Where the heavier nuclei go in LiH₆⁸⁺ as a piece of the square lattice

Sites 1–7 are fixed in the xy plane at (0,0), (0,1), (0,2), (0,3), (1,3), (2,3) and (3,3), in units of 0.7. Arrangement I has Li on 1; II has Li on 2; III has Li on 3; IV has Li on 4. The other sites hold protons. An electron in ℝ³ has H = −½Δ − Σ Zᵢ/rᵢ in atomic units, Zᵢ being the 7 charges and rᵢ its distances to them. How do I, II, III and IV rank by the ground energy E, and by E + U with the nuclear repulsion U?

Bounds are rounded outwards (lower ones down, upper ones up). Differences and the percentage come from the printed bounds.

First, each one's point group, its repulsion, and the upper bound from an atomic orbital exp(−Zᵢrᵢ) on the best site:
I (Cs): U = 8/0.7 + 1/√0.98 + 6/1.4 + 2/√2.45 + 1/√3.92 + 4/2.1 + 4/√4.9 + 4/√6.37 + 3/√8.82 is in [24.81405, 24.81406]. Site 1 feels the potential 1/0.7 + 1/1.4 + 1/2.1 + 1/2.21 + 1/2.52 + 1/2.97 ≈ 3.81, and gives E ≤ −8.23.
II (Cs): U = 10/0.7 + 1/√0.98 + 6/1.4 + 4/√2.45 + 3/√3.92 + 2/2.1 + 2/√4.9 + 4/√6.37 + 1/√8.82 is in [27.42978, 27.42979]. Site 2 feels the potential 2/0.7 + 1/1.4 + 1/1.57 + 1/1.98 + 1/2.52 ≈ 5.11, and gives E ≤ −9.47.
III (Cs): U = 10/0.7 + 3/√0.98 + 6/1.4 + 4/√2.45 + 1/√3.92 + 2/2.1 + 4/√4.9 + 2/√6.37 + 1/√8.82 is in [28.55101, 28.55102]. Site 3 feels the potential 2/0.7 + 1/0.990 + 1/1.4 + 1/1.57 + 1/2.21 ≈ 5.67, and gives E ≤ −10.0.
IV (C₂v): U = 10/0.7 + 1/√0.98 + 8/1.4 + 2/√2.45 + 1/√3.92 + 6/2.1 + 2/√4.9 + 2/√6.37 + 1/√8.82 is in [27.68277, 27.68278]. Site 4 feels the potential 2/0.7 + 2/1.4 + 2/2.1 ≈ 5.24, and gives E ≤ −9.60.

By Lieb's monotonicity theorem, E can't fall if none of the 21 distances shrinks. No matching of equal nuclei does that for any two of I, II, III and IV.

Write E = −k²/2. Relative to −½Δ + k²/2, each k/rᵢ has the eigenvalue 1/n on the nth shell of Sturmians (hydrogen orbitals with exponent k) about its site. Raising these to 1/(N+1) past shell N can only strengthen the attraction, and dropping them only weaken it, so finite matrices enclose E (Birman–Schwinger). The table has these enclosures, and how many of the 6 pairs they order.
N | I | II | III | IV | by E | by E+U | time
2 | [−12.8, −5.9] | [−13.0, −6.7] | [−13.0, −7.1] | [−13.0, −7.0] | 0 | 0 | 60 ms
4 | [−9.71, −7.13] | [−10.5, −8.3] | [−10.8, −9.0] | [−10.6, −8.6] | 0 | 1 | 90 ms
6 | [−8.91, −7.86] | [−9.88, −9.10] | [−10.34, −9.77] | [−10.09, −9.46] | 3 | 3 | 0.2 s
9 | [−8.63, −8.28] | [−9.70, −9.46] | [−10.22, −10.04] | [−9.95, −9.75] | 6 | 5 | 1.9 s

N = 9 leaves open II/IV in E + U. The ground state is invariant under its point group, and the same shells give a floor ρ under the second invariant level. So an invariant Gaussian trial function with variance σ² has Temple's E ≥ ⟨H⟩ − σ²/(ρ − ⟨H⟩).
II: 574 functions (25 s) give E ≤ ⟨H⟩ ≤ −9.611824 and σ² ≤ 0.000525; with ρ = −6.92, E(II) ≥ −9.611824 − 0.000525/2.691824 ≥ −9.61202.
IV: 306 functions (14 s) give E ≤ ⟨H⟩ ≤ −9.873972 and σ² ≤ 0.000528; with ρ = −6.41, E(IV) ≥ −9.873972 − 0.000528/3.463972 ≥ −9.87413.

With the best bounds above, the differences in E are IV − III in [0.16, 0.35], II − IV in [0.26195, 0.26231] and I − II in [0.98, 1.34]. So III < IV < II < I. The widest enclosure is 25% of the least difference between III and I, 1.41. The differences in E + U are IV − I in [1.27, 1.63], II − IV in [0.00895, 0.00933] and III − II in [0.51, 0.70]. So I < IV < II < III. IV beats II although its nuclei repel more.